Ternary alloy on the simple cubic lattice: how to share the energy among clusters

The infinite simple cubic lattice consists of the integer points (x, y, z), with metric R² = x² + y² + z². Each site holds an atom X, Y or Z. An X or Y has the energy −μ, and a pair of them has V, labelled by its symmetry class and species. Z has no energy.

class | R² | example | pairs per site
1 | 1 | (0,0,0) to (1,0,0) | 3
3 | 3 | (0,0,0) to (1,1,1) | 4

Bound the ground-state energy per site, E₀, for (V₁_XX, V₁_YY, V₁_XY, V₃_XX, V₃_YY, V₃_XY, μ_X, μ_Y) = (6, 4, 2, 1, −2, 1, 7, 3), (3, 1, 3, −1, 1, 1, 5, 4) and (10, −3, 2, 1, 1, −3, 15, 4).

With θ and P the fractions of sites and of ordered pairs that hold those species, the energy per site is E = 3V₁_XX P₁_XX + 3V₁_YY P₁_YY + 6V₁_XY P₁_XY + 4V₃_XX P₃_XX + 4V₃_YY P₃_YY + 8V₃_XY P₃_XY − μ_X θ_X − μ_Y θ_Y. If a cluster's energy ε averages to E over its symmetry images, then E₀ ≥ min ε. Equal shares divide each coefficient by the number of such terms in the cluster. Optimized shares, from a linear program, move weight between terms that are congruent under the lattice's symmetries. Consistent marginals also allow differences of congruent products that are not in H, which average to zero too. Every bound is checked exactly on all states. The clusters need not be nested, and a site's letter also stands for its value.

sites | cluster | terms in θ_X, θ_Y, P₁_XX, P₁_YY, P₁_XY, P₃_XX, P₃_YY, P₃_XY | states up to symmetry
4 | a (0,0,0), b (1,1,0), c (0,0,1), d (1,1,1) | 4, 4, 2, 2, 4, 2, 2, 4 | 27
6 | a (0,0,0), b (0,1,0), c (1,1,0), d (0,0,1), e (1,0,1), f (1,1,1) | 6, 6, 6, 6, 12, 3, 3, 6 | 92
8 | a (0,0,0), b (1,0,0), c (0,1,0), d (1,1,0), e (0,0,1), f (1,0,1), g (0,1,1), k (1,1,1) | 8, 8, 12, 12, 24, 4, 4, 8 | 267

The 4-site cluster can be checked by hand. The table below lists its states up to symmetry, with their sums of the terms in θ_X, θ_Y, P₁_XX, P₁_YY, P₁_XY, P₃_XX, P₃_YY, P₃_XY, and their energies.
For (6, 4, 2, 1, −2, 1, 7, 3), equal shares for (θ_X, θ_Y, P₁_XX, P₁_YY, P₁_XY, P₃_XX, P₃_YY, P₃_XY) are (−7/4, −3/4, 9, 6, 3, 2, −4, 2), which gives ε₁ ≥ −11/2.
For (3, 1, 3, −1, 1, 1, 5, 4), equal shares are (−5/4, −1, 9/2, 3/2, 9/2, −2, 2, 2), which gives ε₂ ≥ −9/2.
For (10, −3, 2, 1, 1, −3, 15, 4), equal shares are (−15/4, −1, 15, −9/2, 3, 2, 2, −6), which gives ε₃ ≥ −65/4.

abcd | sums of its terms | 4ε₁ | 4ε₂ | 4ε₃
ZZZZ | 0, 0, 0, 0, 0, 0, 0, 0 | 0 | 0 | 0
ZZZX | 1, 0, 0, 0, 0, 0, 0, 0 | −7 | −5 | −15
ZZZY | 0, 1, 0, 0, 0, 0, 0, 0 | −3 | −4 | −4
ZZXX | 2, 0, 0, 0, 0, 0, 0, 0 | −14 | −10 | −30
ZZXY | 1, 1, 0, 0, 0, 0, 0, 0 | −10 | −9 | −19
ZZYY | 0, 2, 0, 0, 0, 0, 0, 0 | −6 | −8 | −8
ZXZX | 2, 0, 1, 0, 0, 0, 0, 0 | 22 | 8 | 30
ZXZY | 1, 1, 0, 0, 1, 0, 0, 0 | 2 | 9 | −7
ZXXZ | 2, 0, 0, 0, 0, 1, 0, 0 | −6 | −18 | −22
ZXXX | 3, 0, 1, 0, 0, 1, 0, 0 | 23 | −5 | 23
ZXXY | 2, 1, 0, 0, 1, 1, 0, 0 | 3 | −4 | −14
ZXYZ | 1, 1, 0, 0, 0, 0, 0, 1 | −2 | −1 | −43
ZXYX | 2, 1, 1, 0, 0, 0, 0, 1 | 27 | 12 | 2
ZXYY | 1, 2, 0, 0, 1, 0, 0, 1 | 7 | 13 | −35
ZYZY | 0, 2, 0, 1, 0, 0, 0, 0 | 18 | −2 | −26
ZYXX | 2, 1, 0, 0, 1, 0, 0, 1 | 3 | 12 | −46
ZYXY | 1, 2, 0, 1, 0, 0, 0, 1 | 19 | 1 | −65
ZYYZ | 0, 2, 0, 0, 0, 0, 1, 0 | −22 | 0 | 0
ZYYX | 1, 2, 0, 0, 1, 0, 1, 0 | −17 | 13 | −3
ZYYY | 0, 3, 0, 1, 0, 0, 1, 0 | −1 | 2 | −22
XXXX | 4, 0, 2, 0, 0, 2, 0, 0 | 60 | 0 | 76
XXXY | 3, 1, 1, 0, 1, 1, 0, 1 | 40 | 17 | 7
XXYY | 2, 2, 0, 0, 2, 0, 0, 2 | 20 | 34 | −62
XYXY | 2, 2, 1, 1, 0, 0, 0, 2 | 56 | 22 | −44
XYYX | 2, 2, 0, 0, 2, 1, 1, 0 | −4 | 18 | 2
XYYY | 1, 3, 0, 1, 1, 0, 1, 1 | 12 | 23 | −49
YYYY | 0, 4, 0, 2, 0, 0, 2, 0 | 4 | 12 | −36

For (6, 4, 2, 1, −2, 1, 7, 3), take species Y at (0,0,0), (1,1,1); species X at (1,0,0), (0,1,0), (0,0,1); otherwise species Z, with periods (2,0,0), (0,2,0), (0,0,2) (8-site cell). Its moments (θ_X, θ_Y, P₁_XX, P₁_YY, P₁_XY, P₃_XX, P₃_YY, P₃_XY) are (3/8, 1/4, 0, 0, 1/8, 0, 1/4, 0), so E₀ ≤ −31/8. The table gives a lowest state of each cluster under equal shares, and its lower bounds. Gaps, in brackets, are relative to the ordering energy (a uniformly random configuration’s energy minus this one’s), 16/9 + 31/8 = 407/72. Optimized shares and consistent marginals gain nothing on these clusters.

sites | lowest state | equal
4 | ZYYZ | −11/2 (29%)
6 | ZXYYZX | −4 (2.2%)
8 | ZXXYYZZX | −31/8

So E₀ = −31/8.

For (3, 1, 3, −1, 1, 1, 5, 4), take species X where y + z ≡ 0 mod 2; otherwise species Z (2-site cell). Its moments are (1/2, 0, 1/6, 0, 0, 1/2, 0, 0), so E₀ ≤ −3. Gaps, in brackets, are relative to the ordering energy, 11/9 + 3 = 38/9. Optimized shares and consistent marginals gain nothing on these clusters.

sites | lowest state | equal
4 | ZXXZ | −9/2 (36%)
6 | ZZXXZZ | −3
8 | ZZXXXXZZ | −3

So E₀ = −3.

For (10, −3, 2, 1, 1, −3, 15, 4), take species Z at (0,0,0); species X at (1,0,0), (0,1,0), (0,0,1); otherwise species Y, with periods (2,0,0), (0,2,0), (0,0,2) (8-site cell). Its moments are (3/8, 1/2, 0, 1/4, 1/4, 0, 0, 3/8), so E₀ ≤ −127/8. Gaps, in brackets, are relative to the ordering energy, −40/9 + 127/8 = 823/72. Optimized shares and consistent marginals gain nothing on these clusters.

sites | lowest state | equal
4 | ZYXY | −65/4 (3.3%)
6 | ZXYXYY | −16 (1.1%)
8 | ZXXYXYYY | −127/8

So E₀ = −127/8.

The linear programs for the two largest clusters took 0.05 s on 6 sites and 0.1 s on 8 sites.